Band bottom of a hexagonal array of quantum dots with space group P6₃/mmc

A particle in the infinite continuum has H = −∇²/(4π²) + V. The cell is spanned by two unit vectors 120° apart and a perpendicular one of length 1.6. With centres in fractional coordinates, V = −0.3 in balls of radius 0.33 centred at (1/3, 2/3, 1/4) and (2/3, 1/3, 3/4); and V = 0 elsewhere. Bound its least energy E₀.

Bounds are rounded outwards (lower ones down, upper ones up), and each term in a sum's upper bound is rounded up. Percentage widths come from the printed numbers.

The balls fill f = 2×(4π/3)×0.33³/(1.6×√3/2) ≈ 0.217275 of the cell. So ⟨V⟩ ≈ −0.065183, its variance is σ² ≈ 0.015306, and −0.3 ≤ E₀ ≤ −0.06518. Wave vectors are listed in the reciprocal basis, so exp(2πi G·r) is periodic for integers G = (h, j, l), and |G|² = (4/3)[h² + hj + j² + (75/256)l²]. The ground state is periodic, and every wave but the constant has kinetic energy t = |G|² ≥ 0.390625. Temple's bound is ⟨V⟩ − σ²/(0.390625 − 0.3 − ⟨V⟩) ≥ −0.1635. Capping all those t at 0.390625 lowers H to 0.390625 + V minus 0.390625 times the projector on the constant. So E is a lower bound if 0.390625 + V − E is positive, with harmonic mean at least 0.390625. At E = −0.12057 that mean is 1/(0.217275/0.211195 + 0.782725/0.511195) ≈ 0.390632.

The Fourier coefficients are V(G) = V f F S, where F = 3(sin x − x cos x)/x³ at x = 2π|G| × radius, and S is the mean of exp(−2πi G·r) over the centres. Let w sum |V(G)|² over a set of equivalent G, so that by Parseval the w total σ². Among the first shells, it vanishes for (0, 0, 1), (0, 0, 3) and (1, 1, 1). Off the constant, H ≥ t − 0.3, so by the Schur complement any E below 0.090625 with Σ w/(t − 0.3 − E) ≤ ⟨V⟩ − E is a lower bound. Try E = −0.07402, with F and w calculated from unrounded values:

G | count | t | x | F | S | w | w/(t − 0.22598) ≤
(1, 0, 0) | 6 | 4/3 | 2.39 | 0.532 | −0.5 | 0.001807 | 0.001632
(0, 0, 2) | 2 | 1.5625 | 2.59 | 0.471 | −1 | 0.001884 | 0.001410
(1, 0, 1) | 12 | 331/192 | 2.72 | 0.430 | −0.866 | 0.007078 | 0.004726
(1, 0, 2) | 12 | 139/48 | 3.53 | 0.197 | 0.5 | 0.000497 | 0.000187
(1, 1, 0) | 6 | 4 | 4.15 | 0.058 | 1 | 8.56×10⁻⁵ | 0.000023

The remaining 0.003954, or 26% of σ², has t ≥ 931/192 and adds at most 0.000856. The total, 0.008834, is under ⟨V⟩ − E ≥ 0.008837, so E₀ ≥ −0.07402, which beats −0.12057.

In real space, cut out a ball of radius 0.493 around each dot, with a free (Neumann) wall, which can only lower the energy. These don't overlap, and H ≥ 0 between them. At E = −0.09714 the radial solution sin(qr)/r has q ≈ 2.8299, no node, and u′/u ≈ −0.9368 at r = 0.33. The outer solution, with decay rate 1.9583 and no slope at the wall, has the lower value −0.9371 there. Joined, they make a positive u with Hu ≥ Eu, so E₀ ≥ −0.09714, which is no better than −0.07402.

Now keep all waves below t = Λ, and write [g] for a function's matrix in them. Schur's bound subtracts ([V²] − [V]²)/(Λ − 0.3 − E) from [V]. Capping the kinetic energy at Λ replaces [V] by [1/(Λ + V − E)]⁻¹ − Λ + E, since a positive g is at least [1/g]⁻¹. Either way, E is a lower bound if t plus that matrix has no eigenvalue below E.

waves | Λ | Ritz (upper) | Schur | capped | width/(⟨V⟩ − E₀) | time
1 | 0.391 | −0.065 | −0.134 | −0.121 | 725% | 5 ms
23 | 2.90 | −0.0724 | −0.0744 | −0.0743 | 25% | 7 ms
43 | 4.39 | −0.07268 | −0.07369 | −0.07367 | 13% | 9 ms
135 | 8.85 | −0.07274 | −0.07319 | −0.07319 | 5.8% | 40 ms
391 | 52/3 | −0.07286 | −0.07303 | −0.07302 | 2.1% | 0.3 s
989 | 31.1 | −0.072908 | −0.072968 | −0.072968 | 0.78% | 2.8 s

So −0.072968 ≤ E₀ ≤ −0.072908. The table's percentages take ⟨V⟩ − E₀ as 0.007725. From 135 waves on, the width falls about as Λ^−1.6. The Ritz state has kinetic energy 0.0084, and 27% of its weight in the balls, which fill 22%.

Second-order perturbation theory has Σw/t ≈ 0.001355 + 0.001206 + 0.004106 + 0.000172 + 0.000021, plus at most 0.000816. Its energy, in [−0.07286, −0.07204], is provably too high.

At other strengths:

V scaled by | ⟨V⟩ | capped, one wave | E₀ from 391 waves
−1 | 0.06518 | 0.03907 | [0.05859, 0.05873]
0.25 | −0.01630 | −0.01903 | [−0.016755, −0.016745]
1 | −0.06518 | −0.12057 | [−0.07302, −0.07286]
4 | −0.26073 | −0.92008 | [−0.4177, −0.4148]